The equation of state of the spinless t–V model on the zigzag ladder

Spinless fermions move on an infinite one-dimensional lattice. The bonds are of two types:
  α (first neighbours): j–(j+1), with t = 1
  β (second neighbours): j–(j+2), with t = −1
Each site has four bonds.

  H = Σ_bonds [−t T_ij + V n_i n_j],

with T_ij = c†_i c_j + h.c. and n_i = c†_i c_i. Here V = 0.5. Let e(n) be the ground-state energy per site at n fermions per site. What do bounds on it prove about the chemical potential, the charge gap at n = 1/2 and phase separation?

Bounds are rounded outwards (lower ones down, upper ones up), the lines' intercepts down and trial values Φ up. Percentages come from the printed numbers.

Lower bounds come from Anderson's argument. In a symmetry-averaged state equivalent terms have equal means, so one cell of H − μ Σ n_i has the same mean as any cluster operator h with the same total coefficient for each type of term. That mean is at least the lowest level of h over all particle numbers. The coefficients are optimized on the sites 0 1 2 3 4 5, and then on 0 1 2 3 4 5 6 7 8 9 10 11 12, in 2 s a point. Upper bounds are from matrix-product states of bond dimension up to 56. The gap between the two is given relative to the energy that the upper bound gains over uncorrelated sites, filled at random.

At n = 1/2, with sites numbered from 1 as listed, the coefficients on six sites, at μ = 0.59, round to
  h = −0.21(T_12 + T_56)/2 − 0.53(T_23 + T_45)/2 − 0.26 T_34 + 0.42(T_13 + T_46)/2 + 0.58(T_24 + T_35)/2 − 0.02(n_1 n_2 + n_5 n_6)/2 + 0.27(n_2 n_3 + n_4 n_5)/2 + 0.25 n_3 n_4 + 0.18(n_1 n_3 + n_4 n_6)/2 + 0.32(n_2 n_4 + n_3 n_5)/2 + 0.06(n_1 + n_6)/2 − 0.32(n_2 + n_5)/2 − 0.33(n_3 + n_4)/2.
With 0, 1, 2, … fermions the lowest levels are about 0.00, −0.61, −0.982, −0.985, −0.983, −0.70, 0.41. The proved minimum gives e ≥ −0.9855 + 0.59 × 0.5 = −0.6905. A separate certificate, not shown, has less rounded coefficients, and its own minimum over all particle numbers gives −0.6859.

The table's other lower bounds, including all those on 13 sites, come from separate certificates that are not shown. Unless stated otherwise, what follows uses the better lower bound in each row. Each certificate holds at every density, as a line of slope μ below e(n).
n | lower bound, 6 sites | lower bound, 13 sites | upper bound | uncorrelated sites | gap | the better bound's line
1/5 | −0.4378 | −0.4145 | −0.4031 | 0.0400 | 2.6% | −0.0865 − 1.64n
1/4 | −0.5314 | −0.4913 | −0.4774 | 0.0625 | 2.6% | −0.1358 − 1.422n
1/3 | −0.6518 | −0.5875 | −0.5661 | 0.1111 | 3.2% | −0.2949 − 0.878n
2/5 | −0.7065 | −0.6220 | −0.6012 | 0.1600 | 2.7% | −0.4952 − 0.317n
1/2 | −0.6859 | −0.6128 | −0.5905 | 0.2500 | 2.7% | −0.8963 + 0.567n
3/5 | −0.6009 | −0.5297 | −0.5102 | 0.3600 | 2.2% | −1.2437 + 1.19n
2/3 | −0.5230 | −0.4473 | −0.4314 | 0.4444 | 1.8% | −1.332 + 1.327n
3/4 | −0.3058 | −0.2613 | −0.2449 | 0.5625 | 2.0% | −2.5128 + 3.002n
4/5 | −0.1320 | −0.0800 | −0.0665 | 0.6400 | 1.9% | −3.3832 + 4.129n
Exactly, e(0) = 0 and e(1) = 1.

Since e is convex, its slopes on either side of n lie between those of any chords to a lower and a higher density. The best chords give:
  n = 1/5: μ ≥ (−0.4145 − 0)/0.2 ≥ −2.08 and μ ≤ (−0.4774 + 0.4145)/0.05 ≤ −1.25
  n = 1/4: μ ≥ (−0.4913 + 0.4031)/0.05 ≥ −1.77 and μ ≤ (−0.5661 + 0.4913)/(1/12) ≤ −0.89
  n = 1/3: μ ≥ (−0.5875 + 0.4774)/(1/12) ≥ −1.33 and μ ≤ (−0.6012 + 0.5875)/(1/15) ≤ −0.20
  n = 2/5: μ ≥ (−0.6220 + 0.5661)/(1/15) ≥ −0.84 and μ ≤ (−0.5905 + 0.6220)/0.1 ≤ 0.32
  n = 1/2: μ ≥ (−0.6128 + 0.6012)/0.1 ≥ −0.12 and μ ≤ (−0.5102 + 0.6128)/0.1 ≤ 1.03
  n = 3/5: μ ≥ (−0.5297 + 0.5905)/0.1 ≥ 0.60 and μ ≤ (−0.4314 + 0.5297)/(1/15) ≤ 1.48
  n = 2/3: μ ≥ (−0.4473 + 0.5102)/(1/15) ≥ 0.94 and μ ≤ (−0.2449 + 0.4473)/(1/12) ≤ 2.43
  n = 3/4: μ ≥ (−0.2613 + 0.4314)/(1/12) ≥ 2.04 and μ ≤ (−0.0665 + 0.2613)/0.05 ≤ 3.90
  n = 4/5: μ ≥ (−0.0800 + 0.2449)/0.05 ≥ 3.29 and μ ≤ (1 + 0.0800)/0.2 ≤ 5.40
The charge gap at n = 1/2, the jump of the slope, is at most 1.03 + 0.12 = 1.15. Chords cannot show that it is positive.

If two densities coexist, e is linear between them. That rules out these pairs, and any that enclose them:
  0 and 1/4: mixed with weights 1/5 and 4/5, they have energy at least −0.3931, but e(1/5) ≤ −0.4031;
  1/4 and 2/5: mixed with weights 4/9 and 5/9, they have energy at least −0.5640, but e(1/3) ≤ −0.5661;
  1/3 and 1/2: mixed with weights 3/5 and 2/5, they have energy at least −0.5977, but e(2/5) ≤ −0.6012;
  2/5 and 3/5: mixed with weights 1/2 and 1/2, they have energy at least −0.5759, but e(1/2) ≤ −0.5905;
  3/5 and 3/4: mixed with weights 5/9 and 4/9, they have energy at least −0.4105, but e(2/3) ≤ −0.4314;
  2/3 and 4/5: mixed with weights 3/8 and 5/8, they have energy at least −0.2178, but e(3/4) ≤ −0.2449;
  3/4 and 1: mixed with weights 4/5 and 1/5, they have energy at least −0.0091, but e(4/5) ≤ −0.0665.

At a given μ the density minimizes e − μn. A line a + sn and a trial value Φ of e − μn then require a + (s − μ)n ≤ Φ.
  At μ = −0.5 the state with n = 2/5 reaches −0.4012, so n ≥ (−0.4012 + 0.1358)/(−1.422 + 0.5) ≥ 0.28 and n ≤ (−0.4012 + 0.8963)/(0.567 + 0.5) ≤ 0.47.
  At μ = 0.5 the state with n = 1/2 reaches −0.8405, so n ≥ (−0.8405 + 0.4952)/(−0.317 − 0.5) ≥ 0.42 and n ≤ (−0.8405 + 1.2437)/(1.19 − 0.5) ≤ 0.59.
  At μ = 2 the state with n = 2/3 reaches −1.7647, so n ≥ (−1.7647 + 1.2437)/(1.19 − 2) ≥ 0.64 and n ≤ (−1.7647 + 2.5128)/(3.002 − 2) ≤ 0.75.
  At μ = 3 the state with n = 3/4 reaches −2.4949, so n ≥ (−2.4949 + 1.3320)/(1.327 − 3) ≥ 0.69 and n ≤ (−2.4949 + 3.3832)/(4.129 − 3) ≤ 0.79.